Exact dimer ground states of a spin-(1, 1, 3/2, 3/2) chain with two dimers per cell

Each cell n ∈ ℤ has spins aₙ, bₙ, cₙ and dₙ of lengths 1, 1, 3/2 and 3/2 (ħ = 1), in that order. With Tₙ = aₙ + bₙ and Uₙ = cₙ + dₙ,

H = D + λV, D = Σₙ [0.5 Tₙ² + 0.5 Uₙ²], V = Σₙ [dₙ·Tₙ₊₁ + 2 bₙ·Uₙ].

Singlets on these dimers have energy 0. Bracket the range −λ₋ ≤ λ ≤ λ₊ in which no state is lower.

Bounds are rounded outwards (lower ones down, upper ones up), but values after ≈ are rounded to the nearest. Percentages come from the printed bounds.

If C is a spin, or a sum of spins, outside a dimer of total spin T, and has length at most ℓ, then −r T²/2 ≤ C·T ≤ ℓ T²/2, with r = 1 for ℓ = ½ and ℓ + 1 otherwise, the triplet being the worst case. H ≥ 0 as long as each dimer's term in D pays for its terms in λV.

For λ > 0, the terms of V, grouped by dimer, obey dₙ₋₁·Tₙ ≥ −(5/2) Tₙ²/2 and 2 bₙ·Uₙ ≥ −4 Uₙ²/2, so λ₊ ≥ 1/4. H is also the sum of the translates of

0.5 T₂² + 0.5 U₂² + λ[d₁·T₂ + 2 b₂·U₂],

which on d₁…d₂ first turns negative at |λ| = 0.3978 for total spin ½, 0.3966 for 3/2, 0.5338 for 5/2 and 0.7055 for 7/2 (and no sooner for any other), so λ₊ ≥ 0.396.

Any state with ⟨λV⟩ < 0 wins once |λ| > ⟨D⟩/|⟨V⟩|. Trial states that gained little or nothing are left out. As a product state that repeats every two cells, couple c₁ with b₁ to total spin ½, pointing up, so that ⟨b₁·c₁⟩ = −5/2, ⟨cᶻ₁⟩ = 5/6 and ⟨bᶻ₁⟩ = −1/3; likewise d₁ with a₂, pointing down; likewise c₂ with b₂, pointing down; likewise d₂ with a₃, pointing up. Per cell this has ⟨D⟩ = 31/6 and ⟨V⟩ = −65/9, so λ₊ ≤ 93/130 ≈ 0.7154. The best state of a finite run, with singlets elsewhere, gives λ₊ ≤ 1/2 on a₁…d₁ (total spin 1) and 0.4547 on c₁…d₂ (1). Matrix-product states of bond dimension χ give λ₊ ≤ 1.7615/3.9497 ≤ 0.446 (χ = 4), 1.4779/3.5220 ≤ 0.4197 (χ = 8), 1.2732/3.0643 ≤ 0.4155 (χ = 16) and 1.2589/3.0338 ≤ 0.415 (χ = 32). Sharing each term among its copies in a cluster, equally or optimally, gives these lower bounds on λ₊:

best cluster tried of each length | equal shares | optimized | short of 0.415 by | time
d₁…d₂ | 0.396 | 0.396 | 4.6% | 0.05 s
d₁…a₃ | 0.396 | 0.396 | 4.6% | 0.1 s
d₁…b₃ | 0.350 | 0.399 | 3.9% | 1 s

So 0.399 ≤ λ₊ ≤ 0.415. The lower bound comes from the row d₁…b₃, and the upper from the state with χ = 32, by separate certificates that are not printed.

For λ < 0, the terms of −V, grouped by dimer, obey −dₙ₋₁·Tₙ ≥ −(3/2) Tₙ²/2 and −2 bₙ·Uₙ ≥ −2 Uₙ²/2, so λ₋ ≥ 1/2. H is also the sum of the translates of

0.5 T₂² + 0.5 U₂² + λ[d₁·T₂ + 2 b₂·U₂],

which on d₁…d₂ first turns negative at |λ| = 0.6619 for total spin 3/2, 0.5620 for 5/2, 0.6313 for 7/2 and 0.7778 for 9/2 (and no sooner for any other), so λ₋ ≥ 0.562.

As a product state that repeats every cell, point a₁, b₁, c₁, d₁ up. Per cell this has ⟨D⟩ = 9 and ⟨V⟩ = 9, so λ₋ ≤ 1. Finite runs give λ₋ ≤ 0.6931 on a₁…d₁ (total spin 1) and 0.6335 on c₁…d₂ (1). Matrix-product states give λ₋ ≤ 1.4968/2.3807 ≤ 0.6288 (χ = 4), 1.2458/2.0589 ≤ 0.6051 (χ = 8), 0.9743/1.6378 ≤ 0.5949 (χ = 16) and 0.9795/1.6482 ≤ 0.5943 (χ = 32). Clusters give these lower bounds on λ₋:

best cluster tried of each length | equal shares | optimized | short of 0.5943 by | time
d₁…d₂ | 0.562 | 0.562 | 5.4% | 0.04 s
d₁…a₃ | 0.562 | 0.562 | 5.4% | 0.09 s
b₁…d₂ | 0.4999 | 0.572 | 3.8% | 2 s

So 0.572 ≤ λ₋ ≤ 0.5943. The lower bound comes from the row b₁…d₂, and the upper from the state with χ = 32, by separate certificates that are not printed.